A two-dimensional positive trion: a moment bootstrap for the energy, and which identities to add

Particles 1, 2 and 3 move in the xy plane with masses 10, 10 and 1 and charges 1, 1 and −1, and their centre of mass is at rest. The distances of 1 and 2 from 3 are a and b, and from each other u. Throughout, ∇² stands for Σ∇ᵢ²/mᵢ and ∇f·∇g for Σ∇ᵢf·∇ᵢg/mᵢ, summed over the moving particles. E is the ground-state energy. In units with ħ = 1, in which the Coulomb energy of unit charges at unit distance is 1,
  H = −∇²/2 + V, with V = −1/a − 1/b + 1/u.
A large variational calculation gives E ≈ −2.20996 (computed), and the continuum starts at −20/11. The task is to prove a lower bound without a basis set.

The configurations are |a − b| ≤ u ≤ a + b. The cosines of the triangle's angles at 1, 2 and 3 are c₁ = (a² + u² − b²)/(2au), c₂ = (b² + u² − a²)/(2bu) and c = (a² + b² − u²)/(2ab). The lowest state is unique and has no nodes, so it is a function of a, b and u that is symmetric in a and b. With Δ = ∇²,
  |∇a|² = 11/10, |∇b|² = 11/10, |∇u|² = 1/5, ∇a·∇b = c, ∇a·∇u = c₁/10, ∇b·∇u = c₂/10, Δa = 11/(10a), Δb = 11/(10b), Δu = 1/(5u).

Let ψ be the lowest state, ⟨X⟩ the mean of X with weight |ψ|², and g = ∇ ln ψ. For any function f, ⟨f(H − E)⟩ = 0, which after integrating by parts reads
  ⟨f|g|²/2 + f(V − E) − Δf/4⟩ = 0.
For any vector field Y, integrating by parts gives
  ⟨Y·g + div Y/2⟩ = 0,
where div(h∇v) = ∇h·∇v + hΔv. Here Y and ∇f must stay bounded near the charges, have no jumps, and grow at most like a power, so that no boundary term is left. The bootstrap keeps a few of these identities, forgets that they come from a wave function, and allows any probability distribution of the configuration and of g that satisfies them. The bound is the lowest energy of any allowed distribution. An identity that this distribution already satisfies can't improve it alone. One that it violates may not either, if other distributions tie with it. To prove a bound, add the identities with multipliers, so that f and Y become sums, and κ multiplies the virial theorem, ⟨|g|²/2 − V′/2⟩ = 0, where V′ is the derivative of V with respect to a dilation, which multiplies each term by its degree in length. Completing the square in g gives
  ⟨f(V − E) − κV′/2 − Δf/4 + div Y/2 − |Y|²/(2(f + κ))⟩ ≤ 0, provided that f ≥ 0 and f + κ ≥ 0.
So if the function in these brackets is nowhere negative with E₀ in place of E, then (E − E₀)⟨f⟩ ≥ 0, and E ≥ E₀. “Proved” means that this was verified rigorously for all configurations by Bernstein subdivision. Proved bounds are rounded down, and the gaps and their percentages come from the bounds and E as printed. Limits are for ε → 0⁺, and a vanishing probability can still add to a mean that is large there. The distributions are rounded, so they meet even the kept identities only to within about 3% of their terms.

Each round scans a list of 25 simple identities for single additions, taking each f with its matching Y. It also looks for groups, by adding all the identities up to some degree and, if they gain, dropping the least useful in turn. It sets aside additions that gain too little, are numerically doubtful, or would bring more than 8 new identities or 20 in all. Of the rest it keeps the one with the largest estimate of ln(old gap/new gap)/(n + 1), even if another has a better bound. Here n is the number of identities added, and the gap is to the computed E. Any other additions shown are picked afterwards, and only if their bounds are worse and don't nearly tie. The tests on the distributions also come afterwards, and play no part in the choice.

Start with (1) and (2):
  (1) f = 1: ⟨|g|²⟩/2 − ⟨1/a⟩ − ⟨1/b⟩ + ⟨1/u⟩ − E = 0.
  (2) Y = ∇a + ∇b: ⟨∇a·g⟩ + ⟨∇b·g⟩ + 11⟨1/a⟩/20 + 11⟨1/b⟩/20 = 0.
With f = 1 and Y = 1.82∇a + 1.82∇b, E ≥ −7 is proved, which leaves a gap of 4.8 to the computed E.
The allowed distribution with the lowest energy is about this one (computed), which no wave function has:
  probability 1 at a = 1/ε + 1, b = 1, u = 1/ε (particle 1 far away, in line on the same side of 3), with g = −1.82∇a − 1.82∇b
  probability 13ε at a = 1 + ε, b = ε, u = 1 (particle 2 at 3, in line on the same side of 3), with g = −1.82∇a − 1.82∇b

Round 1. Some of the candidate identities, tested on this distribution with E = −7:
  (3) The virial theorem, from ⟨[H, G]⟩ = 0 for the generator G of dilations: ⟨|g|²⟩/2 − ⟨1/a⟩/2 − ⟨1/b⟩/2 + ⟨1/u⟩/2 = 0.
    Here the left side is 6.96 + 0 − 7.00 + 0 ≈ −0.04.
  (4) f = a + b: ⟨(a + b)|g|²⟩/2 − 11⟨1/a⟩/40 − 11⟨1/b⟩/40 − 2 − ⟨a/b⟩ + ⟨a/u⟩ − ⟨b/a⟩ + ⟨b/u⟩ − E⟨a + b⟩ = 0.
    Here the left side tends to +∞.
  (5) Y = a∇b + b∇a: ⟨b∇a·g⟩ + ⟨a∇b·g⟩ + 11⟨a/b⟩/20 + 11⟨b/a⟩/20 + ⟨c⟩ = 0.
    Here the left side tends to −∞.
  (6) Y = ∇u: ⟨∇u·g⟩ + ⟨1/u⟩/10 = 0.
    Here the left side is 0 + 0 ≈ 0.00.
  (7) f = u: ⟨u|g|²⟩/2 − ⟨1/u⟩/20 + 1 − ⟨u/a⟩ − ⟨u/b⟩ − E⟨u⟩ = 0.
    Here the left side tends to +∞.
  (8) Y = u∇a + u∇b: ⟨u∇a·g⟩ + ⟨u∇b·g⟩ + ⟨c₁ + c₂⟩/20 + 11⟨u/a⟩/20 + 11⟨u/b⟩/20 = 0.
    Here the left side tends to −∞.
Adding identities to those kept so far would give (computed):
  (3): no gain (meaning under about 1% of what is left to gain)
  (4) and (5): E ≥ −3.4
  (6): no gain
  (7) and (8): no gain
Keep (4) and (5). With f = 1 + 2.83a + 2.83b and Y = (3.24 + 7b)∇a + (3.24 + 7a)∇b, E ≥ −3.39 is proved, which leaves a gap of 1.2.
The allowed distribution with the lowest energy is about this one (computed), which no wave function has:
  probability 0.69 at a = 0.678, b = 0.173, u = 0.505 (in line on the same side of 3), with g = −1.31∇a − 2.34∇b
  probability 0.31 at a = 0.216, b = 0.203, u = 0.313 (97° apart as seen from 3), with g = −2.13∇a − 2.17∇b
  probability 4ε² at a = ε + ε², b = ε², u = ε (both at 3, in line on the same side of 3), with g = −3.24∇a − 3.24∇b
  probability 0.015ε² at a = 1/ε² + 1/ε, b = 1/ε, u = 1/ε² (both far away, in line on the same side of 3), with g = −2.47∇b

Round 2. Some of the candidate identities, tested on this distribution with E = −3.39:
  (9) Y = a∇u + b∇u: ⟨(a + b)∇u·g⟩ + ⟨c₁ + c₂⟩/20 + ⟨a/u⟩/10 + ⟨b/u⟩/10 = 0.
    Here the left side is 0.023 + 0.023 + 0.114 + 0.044 ≈ 0.204.
  (8) as above.
    Here the left side is −1.56 − 1.60 + 0.02 + 0.53 + 1.37 ≈ −1.24.
  (6) as above.
    Here the left side is −0.028 + 0.236 ≈ 0.208.
  (7) as above.
    Here the left side is 2.94 − 0.12 + 1.00 − 0.96 − 2.49 + 1.56 ≈ 1.93.
  (10) Y = a∇a + b∇b: ⟨a∇a·g⟩ + ⟨b∇b·g⟩ + 11/5 = 0.
    Here the left side is −1.95 − 0.60 + 2.20 ≈ −0.35.
  (11) Y = u∇u: ⟨u∇u·g⟩ + 1/5 = 0.
    Here the left side is 0.008 + 0.200 ≈ 0.208.
Adding identities to those kept so far would give (computed):
  (9): E ≥ −3.33
  (8): E ≥ −3.24
  (6), (7), (8), (10) and (11): E ≥ −2.48
  (6): E ≥ −3.30
Keep (6), (7), (8), (10) and (11). Leaving one of them out would give, for example (computed):
  (6), (7), (8) and (10) alone: E ≥ −2.73
  (6), (7), (8) and (11) alone: E ≥ −2.87
With f = 1 + 0.062a + 0.062b + 4u and Y = (2.1 − 3.3a + 3.4b + 4u)∇a + (2.1 + 3.4a − 3.3b + 4u)∇b + (9u − 4)∇u, E ≥ −2.49 is proved, which leaves a gap of 0.28.

Round 3. Some of the candidate identities:
  (12) f = a² + b²: ⟨(a² + b²)|g|²⟩/2 − 11/5 − ⟨a²/b⟩ + ⟨a²/u⟩ − ⟨a⟩ − ⟨b²/a⟩ + ⟨b²/u⟩ − ⟨b⟩ − E⟨a² + b²⟩ = 0.
  (13) Y = a²∇b + b²∇a: ⟨b²∇a·g⟩ + ⟨a²∇b·g⟩ + 11⟨a²/b⟩/20 + 11⟨b²/a⟩/20 + ⟨ac⟩ + ⟨bc⟩ = 0.
  (14) Y = a²∇a + b²∇b: ⟨a²∇a·g⟩ + ⟨b²∇b·g⟩ + 33⟨a⟩/20 + 33⟨b⟩/20 = 0.
Adding identities to those kept so far would give (computed):
  (3): no gain
  (12), (13) and (14): E ≥ −2.343
  (9): E ≥ −2.468
Keep (12), (13) and (14). Leaving one of them out would give, for example (computed):
  (12) and (13) alone: E ≥ −2.349
With f = 1 − 0.29a − 0.29b + 2.8u + 0.66a² + 0.66b² and Y = (1.68 − 1.7a + 2.1b + 2.5u + 0.17a² + 1.2b²)∇a + (1.68 + 2.1a − 1.7b + 2.5u + 1.2a² + 0.17b²)∇b + (9u − 5)∇u, E ≥ −2.347 is proved, which leaves a gap of 0.14.
The allowed distribution with the lowest energy is about this one (computed), which no wave function has:
  probability 0.532 at a = 1.11, b = 0.58, u = 0.95 (59° apart as seen from 3), with g = −0.951∇a − 1.65∇b − 0.844∇u
  probability 0.26 at a = 0.372, b = 0.094, u = 0.38 (88° apart as seen from 3), with g = −1.1∇a − 1.69∇b + 0.78∇u
  probability 0.12 at a = 1.285, b = 0.085, u = 1.37 (in line on opposite sides of 3), with g = −0.612∇a − 1.74∇b − 1.32∇u
  probability 0.088 at a = 0.66, b = 0.36, u = 0.3 (in line on the same side of 3), with g = −1.2∇a − 1.96∇b + 1.2∇u
  probability 0.2ε³ at a = 1/ε + ε, b = ε, u = 1/ε (particle 2 at 3, particle 1 far away, in line on the same side of 3), with g = −0.26∇a − 1.82∇b
  probability 0.18ε⁴ at a = 1/ε² + 1/ε, b = 1/ε, u = 1/ε² (both far away, in line on the same side of 3), with g = −0.26∇a − 1.82∇b

Round 4. Some of the candidate identities, tested on this distribution with E = −2.347:
  (9) as above.
    Here the left side is −0.278 + 0.050 + 0.118 + 0.050 ≈ −0.060.
  (3) as above.
    Here the left side is 2.79 − 0.70 − 2.67 + 0.81 ≈ 0.23.
  (15) f = au + bu: ⟨(au + bu)|g|²⟩/2 − ⟨c₁ + c₂⟩/20 − ⟨a/u⟩/20 − 11⟨u/a⟩/40 − ⟨b/u⟩/20 − 11⟨u/b⟩/40 + ⟨a⟩ − ⟨au/b⟩ − ⟨bu/a⟩ + ⟨b⟩ − 2⟨u⟩ − E⟨au + bu⟩ = 0.
    Here the left side is 3.48 − 0.05 − 0.06 − 0.24 − 0.03 − 1.08 + 0.90 − 4.09 − 0.31 + 0.37 − 1.59 + 3.13 ≈ 0.43.
  (16) Y = au∇b + bu∇a: ⟨bu∇a·g⟩ + ⟨au∇b·g⟩ + 11⟨au/b⟩/20 + 11⟨bu/a⟩/20 + ⟨ac₂⟩/20 + ⟨bc₁⟩/20 + ⟨uc⟩ = 0.
    Here the left side is −0.61 − 2.13 + 2.25 + 0.17 + 0.006 + 0.02 + 0.13 ≈ −0.16.
  (17) Y = au∇a + bu∇b: ⟨au∇a·g⟩ + ⟨bu∇b·g⟩ + 11⟨u⟩/5 + ⟨ac₁⟩/20 + ⟨bc₂⟩/20 = 0.
    Here the left side is −1.39 − 0.75 + 1.75 + 0.04 − 0.0007 ≈ −0.35.
Adding identities to those kept so far would give (computed):
  (9): E ≥ −2.336
  (3) and (9): E ≥ −2.303
  (15), (16) and (17): E ≥ −2.309
  (3): E ≥ −2.321
Keep (3) and (9). With f = 1 + 0.04a + 0.04b + 3.73u + 1.841a² + 1.841b², Y = (3.676 − 0.9a + 3.8b + 3u + 0.4a² + 3.4b²)∇a + (3.676 + 3.8a − 0.9b + 3u + 3.4a² + 0.4b²)∇b + (−11.1 − 3a − 3b + 21u)∇u and κ = 2, E ≥ −2.307 is proved, which leaves a gap of 0.097.
The allowed distribution with the lowest energy is about this one (computed), which no wave function has:
  probability 0.503 at a = 1.163, b = 0.405, u = 1.172 (81° apart as seen from 3), with g = −0.859∇a − 1.56∇b − 0.861∇u
  probability 0.3 at a = 0.97, b = 0.43, u = 0.54 (in line on the same side of 3), with g = −0.989∇a − 1.66∇b + 0.554∇u
  probability 0.1 at a = 0.16, b = 0.16, u = 0.32 (in line on opposite sides of 3), with g = −1.21∇a − 1.21∇b + 1.24∇u
  probability 0.097 at a = 1.217, b = 0.067, u = 1.284 (in line on opposite sides of 3), with g = −0.69∇a − 1.62∇b − 1.14∇u
  probability 0.5ε at a = 0.3 + ε, b = ε, u = 0.3 (particle 2 at 3, in line on the same side of 3), with g = −1.01∇a − 1.4∇b + 1.33∇u
  probability 0.2ε⁴ at a = 1/ε² + 1/ε, b = 1/ε, u = 1/ε² (both far away, in line on the same side of 3), with g = −0.22∇a − 1.85∇b
  probability 0.0023ε at a = 0.2 + ε, b = ε, u = 0.2 (particle 2 at 3, in line on the same side of 3), with g = −1.07∇a − 1.35∇b + 1.96∇u

Round 5. Some of the candidate identities, tested on this distribution with E = −2.307:
  (18) f = ab: ⟨ab|g|²⟩/2 − 11⟨a/b⟩/40 − 11⟨b/a⟩/40 − ⟨a⟩ + ⟨ab/u⟩ − ⟨b⟩ − ⟨c⟩/2 − E⟨ab⟩ = 0.
    Here the left side is 0.98 − 1.14 − 0.11 − 1.01 + 0.45 − 0.36 − 0.09 + 0.86 ≈ −0.42.
  (17) as above.
    Here the left side is −1.59 − 0.65 + 2.00 + 0.05 − 0.003 ≈ −0.19.
  (19) Y = a²∇u + b²∇u: ⟨(a² + b²)∇u·g⟩ + ⟨a²/u⟩/10 + ⟨b²/u⟩/10 + ⟨ac₁⟩/10 + ⟨bc₂⟩/10 = 0.
    Here the left side is −0.190 + 0.122 + 0.018 + 0.097 − 0.007 ≈ 0.040.
  (20) Y = ab∇a + ab∇b: ⟨ab∇a·g⟩ + ⟨ab∇b·g⟩ + ⟨a(11 + 5c)⟩/10 + ⟨b(11 + 5c)⟩/10 = 0.
    Here the left side is −0.63 − 0.81 + 1.23 + 0.46 ≈ 0.25.
  (21) Y = ab∇u: ⟨ab∇u·g⟩ + ⟨ab/u⟩/10 + ⟨ac₂⟩/20 + ⟨bc₁⟩/20 = 0.
    Here the left side is −0.0485 + 0.0448 − 0.0021 + 0.0171 ≈ 0.0113.
Adding identities to those kept so far would give (computed):
  (17): E ≥ −2.301
  (19): E ≥ −2.301
  (21): E ≥ −2.301
  (18) and (20): E ≥ −2.282
Keep (18) and (20). Leaving one of them out would give, for example (computed):
  (18) alone: E ≥ −2.300
  (20) alone: E ≥ −2.302
With f = 1 + 0.642a + 0.642b + 2.96u + 1.072a² − 1.04ab + 1.072b², Y = (3.0395 − 0.9a + 3.5b + 2.4u + 0.2a² − 1.1ab + 2b²)∇a + (3.0395 + 3.5a − 0.9b + 2.4u + 2a² − 1.1ab + 0.2b²)∇b + (−7.94 − 3a − 3b + 17u)∇u and κ = 0.9, E ≥ −2.285 is proved, which leaves a gap of 0.075.

Round 6. Some of the candidate identities:
  (22) f = u²: ⟨u²|g|²⟩/2 − 1/5 − ⟨u²/a⟩ − ⟨u²/b⟩ + ⟨u⟩ − E⟨u²⟩ = 0.
  (23) Y = u²∇a + u²∇b: ⟨u²∇a·g⟩ + ⟨u²∇b·g⟩ + 11⟨u²/a⟩/20 + 11⟨u²/b⟩/20 + ⟨u(c₁ + c₂)⟩/10 = 0.
  (24) Y = u²∇u: ⟨u²∇u·g⟩ + 3⟨u⟩/10 = 0.
  (25) Y = au∇u + bu∇u: ⟨(au + bu)∇u·g⟩ + ⟨a⟩/5 + ⟨b⟩/5 + ⟨u(c₁ + c₂)⟩/20 = 0.
Adding identities to those kept so far would give (computed):
  (15), (16), (22) and (23): E ≥ −2.263
  (16): no gain
  (24): no gain
  (25): no gain
  (19): E ≥ −2.281
Keep (15), (16), (22) and (23). Leaving one of them out would give, for example (computed):
  (15), (22) and (23) alone: E ≥ −2.275
  (16), (22) and (23) alone: E ≥ −2.271
With f = 1 + 0.084a + 0.084b + 3.25u + 0.981a² − 1.54ab + 0.55au + 0.981b² + 0.55bu − 0.4u², Y = (2.59 − 1.4a + 2.39b + 3.05u + 0.77a² − 1.8ab + 1.3b² + 1.4bu − 0.6u²)∇a + (2.59 + 2.39a − 1.4b + 3.05u + 1.3a² − 1.8ab + 1.4au + 0.77b² − 0.6u²)∇b + (−7.6 − a − b + 14u)∇u and κ = 0.7, E ≥ −2.266 is proved, which leaves a gap of 0.056.

With 20 identities, the gap is 1.2% of the first one, and 14% of the binding energy.